14 spin-polarized electrons in a three-dimensional parabolic dot

N = 14 spin-polarized electrons have H = Σ½(pᵢ² + rᵢ²) + ΣV(rᵢⱼ) on ℝ³, in oscillator units, with V = 2/r for each of 91 pair distances r. This is Hooke's atom with ω = 1/4 in atomic units. E is the ground-state energy.

Bounds are rounded outwards (lower ones down, upper ones up), and the constants in the tangent bound in the safe direction. Gaps come from the printed numbers.

Filling shells gives 1 × 1.5 + 3 × 2.5 + 6 × 3.5 + 4 × 4.5 = 48 for V = 0, of which 46.5 is internal. Keeping fractions x of the internal kinetic energy and y of the trap leaves 46.5√(xy).

Tangent: convexity in r² gives 1/r ≥ 3/(2 × 3.5) − r²/(2 × 3.5³). Over 91 pairs that uses 14 × 2/3.5³ ≤ 0.65307 of the trap, so E ≥ 1.5 + 46.5√0.34693 + 273/3.5, at least 106.88.

Pairs: give them 0.2 of the kinetic energy and 0.73 of the trap, as 0.4p²/14 + 0.73r²/28 + 2/r each. Its levels are certified to be at least 0.9424 in odd states. So E ≥ 1.5 + 46.5√(0.8 × 0.27) + 91 × 0.9424 ≥ 108.86. Giving them everything, as Hall and Post do, yields 105.84.

Onsager: centre a countercharge 14 on the centre of mass, ρ = 0, filling a ball of radius 3.45. Its potential is at least 21(1 − ρ²/35.7075)/3.45, and its self-energy is 117.6/3.45. Spreading each electron in a ball of radius 3.45/∛14 costs at most 0.9∛14/3.45. As field energy is positive, ΣV + 0.68187 × ½Σρᵢ² ≥ 2 × (51.130 − 8.802) up to rounding, so E ≥ 1.5 + 46.5√0.31813 + 84.656, at least 112.38.

From above, average the C(10, 4) determinants of least quanta at internal frequency Ω. By relative quanta q, with 1/r in units of √(Ω/2π):
q | pairs | ⟨1/r⟩ | product
1 | 49 | 4/3 | 65.333
3 | 35 | 1 | 35.000
5 | 7 | 5/6 | 5.833
The sum is 106.166, so the energy is 1.5 + 23.25(Ω + 1/Ω) + 84.708√Ω, and Ω = 0.54 gives E ≤ 119.36.

Relative to the shift 119.36 − 48, the gaps are 17% for the tangent, 15% for pairs and 9.8% for Onsager, so 112.38 ≤ E ≤ 119.36.

For other N:
N | free | tangent point | tangent bound | radius | Onsager | Ω | upper
7 | 19.5 | 2.95 | 34.99 | 2.95 | 35.36 | 0.64 | 38.08
13 | 43.5 | 3.45 | 94.76 | 3.4 | 99.22 | 0.55 | 105.56
15 | 52.5 | 3.55 | 119.50 | 3.5 | 126.13 | 0.53 | 133.76
28 | 119 | 4.2 | 329.55 | 4.15 | 359.34 | 0.44 | 375.97